Three lower bounds compared for a cosh-type well on the line

(a) A particle on the line has H = −d²/dx² + V with V = 2 cosh²x + 2 sech²x (ħ²/2m = 1). E₀ is its lowest energy. Bound E₀ by a solvable potential, by a factorization and by Temple's inequality.
(b) As in (a), with V = 2 cosh²x + 6 sech²x.

Bounds are rounded outwards (lower ones down, upper ones up), and energy variances are rounded up. Gaps, percentages and ratios of misses come from the rounded numbers as printed.

(a) The ground state has no node, so work among even states. Put y = sech²x ∈ (0, 1], so that y′ = −2y tanh x, tanh²x = 1 − y and V = 2/y + 2y.

The Pöschl–Teller potential V₀ = −2y has levels eₙ = −(1 − 2n)² for n < 1/2, and a continuum from 0. Since
  y(V − V₀ − 45/8) = 2 − 45y/8 + 4y² = 4(y − 45/64)² + 23/1024 ≥ 0
min–max gives E₀ ≥ −1 + 45/8 = 37/8.

For real W(x), integrating ‖ψ′ + Wψ‖² by parts gives H = A†A + U, with A = d/dx + W and U = V + W′ − W². As A†A ≥ 0, E₀ ≥ inf U, and a number lies under U if the difference can be written with no negative term. With W = (a + by + ky²) tanh x, U = 2/y − a² + (a² − 2ab + a − 2b + 2)y + (2ab − 2ak − b² + 3b − 4k)y² + (2ak + b² − 2bk + 5k)y³ + (2bk − k²)y⁴ + k²y⁵, and inf U is largest near a = 3.12, b = −3.21 and k = 1.29. For W = (49/16 − 25y/8 + 5y²/4) tanh x,
  W′ = 149y/16 − 115y²/8 + 25y³/4 and W² = 2401/256 − 7301y/256 + 585y²/16 − 1615y³/64 + 75y⁴/8 − 25y⁵/16
  U = 2/y − 2401/256 + 10197y/256 − 815y²/16 + 2015y³/64 − 75y⁴/8 + 25y⁵/16
  y(U − 103/20) = 2 − 18597y/1280 + 10197y²/256 − 815y³/16 + 2015y⁴/64 − 75y⁵/8 + 25y⁶/16 = (y − 9/10)²[(y − 2/5)²[(25/16)(y − 17/10)² + 53/32] + (495/64)(y − 13/30)²] + (3037/128000 − 633y/32000) ≥ 0
so E₀ ≥ 103/20 = 5.15.

Let E₁ be the next level in this sector. The Pöschl–Teller potential V₀ = −12y has levels eₙ = −(3 − 2n)² for n < 3/2, and a continuum from 0. Since
  y(V − V₀ − 21/2) = 2 − 21y/2 + 14y² = 14(y − 3/8)² + 1/32 ≥ 0
min–max gives E₁ ≥ −1 + 21/2 = 19/2. If E₁ ≥ ρ, then (H − E₀)(H − ρ) ≥ 0, so a state of mean energy η < ρ and variance σ² gives Temple's bounds η − σ²/(ρ − η) ≤ E₀ ≤ η.

For ψ = (1 − y/2)φ with φ = sech³x, (H − 5)ψ = (2/y − 15 + 29y − 16y²)φ. Averaging over the normalized φ², ⟨yⁿ⁺¹⟩/⟨yⁿ⟩ = 2(n + 3)/(2n + 7), so ⟨1/y²⟩ = 15/8, ⟨1/y⟩ = 5/4, ⟨y⟩ = 6/7, ⟨y²⟩ = 16/21, ⟨y³⟩ = 160/231 and ⟨y⁴⟩ = 640/1001. Then
  ‖ψ‖² = ⟨1 − y + y²/4⟩ = 1 − 6/7 + 4/21 = 1/3
  (ψ, (H − 5)ψ) = ⟨2/y − 16 + 73y/2 − 61y²/2 + 8y³⟩ = 5/2 − 16 + 219/7 − 488/21 + 1280/231 = 41/462
  ‖(H − 5)ψ‖² = ⟨4/y² − 60/y + 341 − 934y + 1321y² − 928y³ + 256y⁴⟩ = 15/2 − 75 + 341 − 5604/7 + 21136/21 − 148480/231 + 163840/1001 = 1865/6006
so η = 5 + (41/462)/(1/3) = 811/154 and σ² = (1865/6006)/(1/3) − (41/154)² < 0.861. Thus E₀ ≥ 811/154 − 0.861/(19/2 − 811/154) > 5.062.

So 5.150 ≤ E₀ ≤ 5.267, a gap of 9.4% of the zero-point energy (1.24). Numerically (uncertified) E₀ ≈ 5.2385. On the same scale the lower bounds 4.625, 5.150 and 5.062 miss it by 49%, 7.1% and 14%, and the upper by 2.3%. Here the factorization comes 0.1765/0.0885 ≈ 2.0 times closer than Temple's inequality.

(b) Put y = sech²x ∈ (0, 1], so that y′ = −2y tanh x, tanh²x = 1 − y and V = 2/y + 6y.

The Pöschl–Teller potential V₀ = −2y has levels eₙ = −(1 − 2n)² for n < 1/2, and a continuum from 0. Since
  y(V − V₀ − 8) = 2 − 8y + 8y² = 8(y − 1/2)² ≥ 0
min–max gives E₀ ≥ −1 + 8 = 7.

With W = (a + by + ky²) tanh x, U = 2/y − a² + (a² − 2ab + a − 2b + 6)y + (2ab − 2ak − b² + 3b − 4k)y² + (2ak + b² − 2bk + 5k)y³ + (2bk − k²)y⁴ + k²y⁵, and inf U is largest near a = 2.97, b = −4.48 and k = 1.75. For W = (3 − 14y/3 + 2y²) tanh x,
  W′ = 37y/3 − 22y² + 10y³ and W² = 9 − 37y + 556y²/9 − 472y³/9 + 68y⁴/3 − 4y⁵
  U = 2/y − 9 + 166y/3 − 754y²/9 + 562y³/9 − 68y⁴/3 + 4y⁵
  y(U − 122/15) = 2 − 257y/15 + 166y²/3 − 754y³/9 + 562y⁴/9 − 68y⁵/3 + 4y⁶ = (y − 5/6)²[4(y² − 2y + 11/20)² + (63/5)(y − 19/54)² + 571/105300] + (64/325)(y − 175/288)² ≥ 0
so E₀ ≥ 122/15 > 8.13.

The Pöschl–Teller potential V₀ = −12y has levels eₙ = −(3 − 2n)² for n < 3/2, and a continuum from 0. Since
  y(V − V₀ − 12) = 2 − 12y + 18y² = 18(y − 1/3)² ≥ 0
min–max gives E₁ ≥ −1 + 12 = 11.

For ψ = (1 − y/2)φ with φ = sech³x, (H − 8)ψ = (2/y − 18 + 69y/2 − 18y²)φ. Averaging over the normalized φ², ⟨yⁿ⁺¹⟩/⟨yⁿ⟩ = 2(n + 3)/(2n + 7), so ⟨1/y²⟩ = 15/8, ⟨1/y⟩ = 5/4, ⟨y⟩ = 6/7, ⟨y²⟩ = 16/21, ⟨y³⟩ = 160/231 and ⟨y⁴⟩ = 640/1001. Then
  ‖ψ‖² = ⟨1 − y + y²/4⟩ = 1 − 6/7 + 4/21 = 1/3
  (ψ, (H − 8)ψ) = ⟨2/y − 19 + 87y/2 − 141y²/4 + 9y³⟩ = 5/2 − 19 + 261/7 − 188/7 + 480/77 = 25/154
  ‖(H − 8)ψ‖² = ⟨4/y² − 72/y + 462 − 1314y + 7353y²/4 − 1242y³ + 324y⁴⟩ = 15/2 − 90 + 462 − 7884/7 + 9804/7 − 66240/77 + 207360/1001 = 1359/2002
so η = 8 + (25/154)/(1/3) = 1307/154 and σ² = (1359/2002)/(1/3) − (75/154)² < 1.8. Thus E₀ ≥ 1307/154 − 1.8/(11 − 1307/154) > 7.77.

So 8.13 ≤ E₀ ≤ 8.49, a gap of 26% of the zero-point energy (1.37). Numerically (uncertified) E₀ ≈ 8.302. On the same scale the lower bounds 7.00, 8.13 and 7.77 miss it by 95%, 13% and 39%, and the upper by 14%. Here the factorization comes 0.532/0.172 ≈ 3.1 times closer than Temple's inequality.